Bounds from concavity in the Hubbard model on the sawtooth chain at n = 7/6

Spin-½ electrons move on an infinite one-dimensional lattice with sites A and B in each cell. Each cell's bonds, with the far end's cell offset in brackets, are of two types:
  α (base): A–A(1), with t = 1
  β (teeth): A–B, B–A(1), with t = 0.7
Coordination numbers are 4 for A, and 2 for B.

  H = −Σ_bonds t T_ij + Σ_sites U d_i,

with T_ij = Σ_σ (c†_iσ c_jσ + h.c.), n_i = n_i↑ + n_i↓ and d_i = n_i↑ n_i↓. Here U = 3. There are n = 7/6 electrons per site, or 7/3 per cell, and e is the ground-state energy per site. Let x = 0.7 be the hopping on the β bonds. What do energy bounds at other values of x prove about w = ⟨∂H/∂x⟩ per site, in any ground state at x = 0.7?

Bounds on e and w are rounded outwards (lower ones down, upper ones up). Gaps come from the printed numbers.

Here w = −⟨T_ij on β bonds⟩, averaged over equivalent terms. The ground state at x = 0.7 is a trial state at any other x, so e(x) ≤ e(0.7) + (x − 0.7)w. A lower bound at a larger x therefore limits w from below, and one at a smaller x from above.

Lower bounds come from Anderson's argument. In a symmetry-averaged state equivalent terms have equal means, so one cell of H − μ Σ n_i has the same mean as any cluster operator h with the same total coefficient for each type of term. That mean is at least the lowest level of h over all particle numbers. The coefficients are optimized on the sites A0 B0 A1 A2, and then on A0 B0 A1 B1 A2 B2 A3, there with T_ij and S_i·S_j allowed on further pairs (S_i the spin at i), in 2 s a point. Sites are named by position, so B1 is site B of cell 1. Upper bounds are from matrix-product states of bond dimension up to 56. The gap between the two is given relative to the energy that the upper bound gains over uncorrelated sites, filled at random so as to minimize just the on-site terms.

At x = 0.7, with sites numbered from 1 as listed, the coefficients on four sites, at μ = 2.6, round to
  h = −0.73 T_13 − 0.27 T_34 − 0.66 T_12 − 0.74 T_23 + 1.07 d_1 + 1.76 d_3 + 0.17 d_4 + 3 d_2 − 1.02 n_1 − 1.56 n_3 − 0.02 n_4 − 2.6 n_2.
With 0, 1, 2, … electrons the lowest levels are about 0.00, −3.36, −5.98, −6.58, −6.698, −6.694, −6.32, −5.48, −4.40. The proved minimum gives e ≥ [−6.6981 + 2.6 × 7/3]/2 ≥ −0.316. A separate certificate, not shown, has less rounded coefficients, and its own minimum over all particle numbers gives −0.314.

At x = 1.4, the coefficients on four sites, at μ = 3.4, round to
  h = −T_13 − 1.4 T_12 − 1.4 T_23 + 1.5 d_1 + 1.5 d_3 + 3 d_2 − 1.7 n_1 − 1.7 n_3 − 3.4 n_2.
The levels are about 0.00, −5.06, −9.26, −9.623, −9.623, −9.623, −9.620, −8.82, −7.60. The proved minimum gives e ≥ [−9.6231 + 3.4 × 7/3]/2 ≥ −0.845.

The table's other lower bounds, including all those on 7 sites, come from separate certificates that are not shown. Unless stated otherwise, what follows uses the better lower bound in each row.
x | lower bound, 4 sites | lower bound, 7 sites | upper bound | uncorrelated sites | gap
0 | −0.046 | 0.021 | – | – | –
0.175 | −0.071 | 0.001 | – | – | –
0.35 | −0.133 | −0.053 | −0.012 | 0.500 | 8.0%
0.525 | −0.216 | −0.130 | – | – | –
0.7 | −0.314 | −0.228 | −0.192 | 0.500 | 5.2%
1.05 | −0.544 | −0.468 | – | – | –
1.4 | −0.845 | −0.768 | −0.756 | 0.500 | 0.96%
2.1 | −1.682 | −1.568 | – | – | –
2.8 | −2.650 | −2.427 | – | – | –

The chords from x = 0.7 are:
  to 0: w ≤ (−0.192 − 0.021)/0.7 ≤ −0.304
  to 0.175: w ≤ (−0.192 − 0.001)/0.525 ≤ −0.367
  to 0.35: w ≤ (−0.192 + 0.053)/0.35 ≤ −0.397
  to 0.525: w ≤ (−0.192 + 0.130)/0.175 ≤ −0.354
  to 1.05: w ≥ (−0.468 + 0.192)/0.35 ≥ −0.789
  to 1.4: w ≥ (−0.768 + 0.192)/0.7 ≥ −0.823
  to 2.1: w ≥ (−1.568 + 0.192)/1.4 ≥ −0.983
  to 2.8: w ≥ (−2.427 + 0.192)/2.1 ≥ −1.065
So −0.789 ≤ w ≤ −0.397, from x = 1.05 and 0.35. The trial state has −0.632 (uncertified). With four sites the range is −0.933 to −0.230. The short chord to 0.525 is not the best, and over so small a step the gap 0.036 amounts to 0.21 in w.

At x = 0.35 the best chords go to 0.7 and 0: w ≥ (−0.228 + 0.012)/0.35 ≥ −0.618 and w ≤ (−0.012 − 0.021)/0.35 ≤ −0.094, against −0.379 in the trial state.
At x = 1.4 the best chords go to 2.1 and 1.05: w ≥ (−1.568 + 0.756)/0.7 ≥ −1.160 and w ≤ (−0.756 + 0.468)/0.35 ≤ −0.822, against −1.048 in the trial state.
Thus w falls by at least 0.204 from x = 0.35 to 1.4. Concavity also fills in the table: e(0.875) is at least the average of −0.228 and −0.468, so at least −0.348, and at most −0.192 + 0.175 × (−0.397) ≤ −0.261.